Resonant atoms and molecules on the square lattice at filling 2

Each site of the infinite square lattice holds any number of atoms a and molecules b, with n = n_a + 2n_b. A site has 4 neighbours.
H = −Σ_⟨ij⟩ K_ij + Σ u_i, with K_ij = a_i†a_j + ½b_i†b_j + h.c. and u = (5/2)n(n − 1) − (5/2)n_b − (5/4)(b†a² + h.c.).
Bound e, the lowest energy per site at mean density ⟨n⟩ = 2.

Bounds and percentage ranges are rounded outwards (lower ends down, upper ends up), and the tail's coefficients down. Gaps and other percentages come from the printed numbers.

Anderson's bound writes H as a sum of overlapping cluster Hamiltonians h, each at least its lowest level. A chemical potential handles the density: replacing u by v = u − 2.2n shifts e by −4.4. Each h conserves N = Σ n, so small N can be diagonalized (levels at or near the minimum are rounded down, to certified floors). For the tail of large N, h is bounded by a sum of one-site floors, since ±K_ij ≤ n_i + n_j, and b†a² + h.c. ≤ 4n_b + ¼n_a(n_a − 1) gives u ≥ −(95/16)n + (35/16)n².
A bond has h = −K₁₂ + ¼(v₁ + v₂). For N = 0…9 the lowest levels are 0, −1.55, −2.613, −3.154, −3.162, −2.606, −1.478, 0.23, 2.521, 5.398. For whole n the floor is 0.54687n² − 3.0344n ≥ 2n − 11.501 on each end, so h ≥ 2N − 23.002, which is at least −3.002 from N = 10 on. So e ≥ 4.4 + 2 × (−3.162) ≥ −1.924.

Trial states bound e from above. The best Gutzwiller product of one-site states that was found has probabilities P(0), P(1), … ≈ 0.033, 0.252, 0.447, 0.223, 0.042, 0.003, <0.001, … with |⟨a⟩| = 1.25 and |⟨b⟩| = 0.24. From its unrounded amplitudes, on-site energy 5.4674 and hopping −6.3306 give e ≤ −0.863. Products of clusters of 2 sites, holding 1/4 of the bonds, give −0.889. Those of 3 sites, holding 1/3 of the bonds, give −0.898.

In the table, a cluster's bonds first have equal weights within a class, each with its share of its ends. Then each u, n and bond gets its own weight. The chemical potential is optimized for every entry. Sectors up to the listed N are certified one by one, on symmetric states, which hold the lowest level by Perron–Frobenius. Gaps from the reweighted bounds to −0.898 are relative to T = 6.34, the size of the hopping energy in the cluster product.
clusters | sites | N ≤ | states in the largest sector | e ≥ (equal) | e ≥ (reweighted) | gap | seconds
bonds | 2 | 18 | 195 | −1.924 | −1.924 | 16% | 0.1
pairs of adjacent bonds | 3 | 16 | 1879 | −1.552 | −1.545 | 10% | 0.6
4-rings | 4 | 20 | 12601 | −1.386 | −1.386 | 7.7% | 2

At the optimum the 4-site cluster has N = 8, and P(n) ≈ 0.024, 0.237, 0.486, 0.222, 0.030, 0.001, <0.001, …, against 0.032, 0.251, 0.450, 0.223, 0.041, 0.003, <0.001, … in the cluster product. Thus −1.386 ≤ e ≤ −0.898, and the Gutzwiller bound is too high by 0.55% to 8.3% of T.

With the hopping scaled by s, using reweighted pairs of adjacent bonds:
s | e ≥ | Gutzwiller e ≤
1/4 | 1.518 | 1.585
1/2 | 1.146 | 1.585
3/4 | 0.020 | 0.614
5/4 | −3.268 | −2.511
3/2 | −5.069 | −4.251
2 | −8.799 | −7.884
As e is concave in s, the true hopping energy at s = 1 is at least (−8.799 + 0.898)/1 = −7.901 and at most (−0.898 − 1.146)/0.5 = −4.088.